Order of two Bloch levels at H in a body-centred cubic lattice with space group I23

A particle in the infinite continuum has H = −∇² + V, with

V = −C₁ + 0.4 C₂
C₁ = sin 2x sin y sin z + cyclic
C₂ = cos(3x + y) + cos(3x − y) + cyclic

Lengths are in units of a/2π and energies of (2πħ/a)²/2m, for a cube of side a. Reciprocal vectors G = (h, j, l) have integer entries with h + j + l even, and |G|² = h² + j² + l².

At Bloch vector k = (1, 0, 0), sector A is even under (x, y, z) → (−x, y, −z), and odd under (−x, −y, z). Sector B is even under (−x, y, −z) and (−y, −z, x). Bound their lowest levels, E_A and E_B, and Δ = E_B − E_A. “+ cyclic” adds the two images, under x → y → z → x, of all the terms before it in its sum.

Bounds are rounded outwards (lower ones down, upper ones up), and each term in a sum's upper bound is rounded up. Percentages, and bounds on Δ for this V, come from the printed numbers.

Term by term V ≥ −(1×3 + 0.4×6) = −5.4, and subdividing the cell proves V ≥ v = −3.23.

Sector A has symmetrized waves of kinetic energy 1, 3, 3, …, of which eleven are needed.

function | kinetic energy t | mean square
f₁ = sin y | 1 | 1/2
f₂ = sin x cos y sin z | 3 | 1/8
f₃ = sin 2x sin z | 5 | 1/4
f₄ = sin x sin 2z | 5 | 1/4
f₅ = sin 2y cos z | 5 | 1/4
f₆ = sin 2x cos 2y sin z | 9 | 1/8
f₇ = sin x cos 2y sin 2z | 9 | 1/8
f₈ = sin x cos 3y sin z | 11 | 1/8
f₉ = cos x sin y cos 3z | 11 | 1/8
f₁₀ = cos 3x sin 2y | 13 | 1/4
f₁₁ = sin 4y cos z | 17 | 1/4

C₁f₁ = (1/2) f₂ + (1/2) f₃ + (1/2) f₄ − (1/2) f₆ − (1/2) f₇ − (1/2) f₈
C₂f₁ = −f₅ + 2 f₉ + f₁₀ + f₁₁
Vf₁ = −0.5 f₂ − 0.5 f₃ − 0.5 f₄ − 0.4 f₅ + 0.5 f₆ + 0.5 f₇ + 0.5 f₈ + 0.8 f₉ + 0.4 f₁₀ + 0.4 f₁₁

So f₁ has energy θ = 1, and squared couplings (after normalization) w₂ = 0.5²/4 = 0.0625, w₃ = 0.5²/2 = 0.125, w₄ = 0.5²/2 = 0.125, w₅ = 0.4²/2 = 0.08, w₆ = 0.5²/4 = 0.0625, w₇ = 0.5²/4 = 0.0625, w₈ = 0.5²/4 = 0.0625, w₉ = 0.8²/4 = 0.16, w₁₀ = 0.4²/2 = 0.08 and w₁₁ = 0.4²/2 = 0.08. W = V − v is nonnegative with mean 3.23 in f₁, so Cauchy–Schwarz gives W ≥ |Wf₁⟩⟨Wf₁|/⟨f₁, Wf₁⟩ (Aronszajn). This rank-one term lifts the lowest level of −∇² + v from −2.23 to at least E, for any E between that and the next level, −0.23, at which Σ w/(t + v − E) ≤ 3.23²/(E + 2.23) − 3.23. At E = −0.27 the left side is 0.0625/0.04 + 0.33/2.04 + 0.125/6.04 + 0.2225/8.04 + 0.08/10.04 + 0.08/14.04 ≤ 1.563 + 0.162 + 0.021 + 0.028 + 0.008 + 0.006 = 1.788 and the right is at least 2.092, so E_A ≥ −0.27. V averages 0 in f₂, so f₁ + u f₂ has energy (1 − 0.25 u + 0.75 u²)/(1 + 0.25 u²), and u = 0.25 gives E_A ≤ 0.97.

Sector B starts at t = 1, 3, 3, …, of which nine are needed.

function | t | mean square
g₁ = cos x + cos y + cos z | 1 | 3/2
g₂ = sin x sin y sin z | 3 | 1/8
g₃ = cos(2x + y) + cos(2x − y) + cyclic | 5 | 3
g₄ = cos 3x + cos 3y + cos 3z | 9 | 3/2
g₅ = sin 2x sin 2y sin z + cyclic | 9 | 3/8
g₆ = cos 3x cos y cos z + cyclic | 11 | 3/8
g₇ = sin 3x sin y sin z + cyclic | 11 | 3/8
g₈ = cos(3x + 2y) + cos(3x − 2y) + cyclic | 13 | 3
g₉ = cos(4x + y) + cos(4x − y) + cyclic | 17 | 3

C₁g₁ = (3/2) g₂ + g₅ + (1/2) g₇
C₂g₁ = (1/2) g₃ + g₄ + 2 g₆ + (1/2) g₈ + (1/2) g₉
Vg₁ = −1.5 g₂ + 0.2 g₃ + 0.4 g₄ − g₅ + 0.8 g₆ − 0.5 g₇ + 0.2 g₈ + 0.2 g₉

Here θ = 1, and w₂ = 1.5²/12 = 0.1875, w₃ = 0.2²×2 = 0.08, w₄ = 0.4² = 0.16, w₅ = 1²/4 = 0.25, w₆ = 0.8²/4 = 0.16, w₇ = 0.5²/4 = 0.0625, w₈ = 0.2²×2 = 0.08 and w₉ = 0.2²×2 = 0.08. Now W has mean 3.23, and E = −0.33 lies between −2.23 and −0.23. The sum is 0.1875/0.1 + 0.08/2.1 + 0.41/6.1 + 0.2225/8.1 + 0.08/10.1 + 0.08/14.1 ≤ 1.875 + 0.039 + 0.068 + 0.028 + 0.008 + 0.006 = 2.024, against 3.23²/1.9 − 3.23 ≥ 2.261, so E_B ≥ −0.33. V averages 0 in g₂, so g₁ + u g₂ has energy (1 − 0.25 u + 0.25 u²)/(1 + (1/12) u²), and u = 0.72 gives E_B ≤ 0.92.

So far −1.3 ≤ Δ ≤ 1.19, which leaves the order open. Now let P project on a sector's n functions of least kinetic energy, listed above or not. Ritz's upper bound ignores the rest. Schur's lower bound keeps the couplings to them, but lowers V to −3.23 among them. Aronszajn's lowers W = V + 3.23 ≥ 0 to WP(PWP)⁻¹PW, and also bounds the second level, which Temple's inequality needs.

sector | n | Ritz (upper) | Schur | Aronszajn | Temple | (upper − best lower)/splitting | time
A | 1 | 1.00 | −0.29 | −0.27 | no bound | 3405% | 3 ms
A | 3 | 0.97 | 0.57 | 0.62 | −0.32 | 938% | 3 ms
A | 9 | 0.872 | 0.786 | 0.789 | 0.543 | 223% | 4 ms
A | 22 | 0.828 | 0.805 | 0.806 | 0.708 | 59% | 6 ms
A | 58 | 0.81054 | 0.81025 | 0.81025 | 0.80697 | 0.78% | 14 ms
A | 145 | 0.8102849 | 0.8102823 | 0.8102823 | 0.8102302 | 0.0070% | 51 ms
A | 260 | 0.81028256 | 0.81028252 | 0.81028252 | 0.81028184 | 0.00011% | 0.2 s
B | 1 | 1.00 | −0.39 | −0.32 | no bound | 3539% | 3 ms
B | 3 | 0.92 | 0.64 | 0.67 | −0.49 | 670% | 3 ms
B | 8 | 0.805 | 0.760 | 0.761 | 0.619 | 118% | 3 ms
B | 18 | 0.7743 | 0.7727 | 0.7728 | 0.7610 | 4.0% | 4 ms
B | 43 | 0.773007 | 0.772981 | 0.772981 | 0.772585 | 0.070% | 7 ms
B | 100 | 0.77298355 | 0.77298353 | 0.77298353 | 0.77298318 | 5.4×10⁻⁵% | 21 ms

Hence −0.03729903 ≤ Δ ≤ −0.03729897, and B is lower. Among all the levels at this k (uncertified), E_A is shared by bands 2 to 4 and E_B is band 1.

First-order perturbation theory gives Δ = 0, missing the splitting. Second order gives 1 − 0.0625/2 − 0.33/4 − 0.125/8 − 0.2225/10 − 0.08/12 − 0.08/16 ≈ 0.8367 for A, which is provably too high, by about 71% of |Δ|. For B it gives 1 − 0.1875/2 − 0.08/4 − 0.41/8 − 0.2225/10 − 0.08/12 − 0.08/16 ≈ 0.8011, which is provably too high, by about 75% of |Δ|.

With λV in place of V, the two unrounded second-order sums predict Δ ≈ −0.03563 λ².

λ | predicted | certified Δ
−1 | −0.0356 | [−0.0270, −0.0269]
0.25 | −0.00223 | [−0.00233, −0.00232]
0.5 | −0.00891 | [−0.00953, −0.00952]
1 | −0.0356 | [−0.0373, −0.0372]
2 | −0.143 | [−0.102, −0.101]
4 | −0.570 | [−0.0833, −0.0831]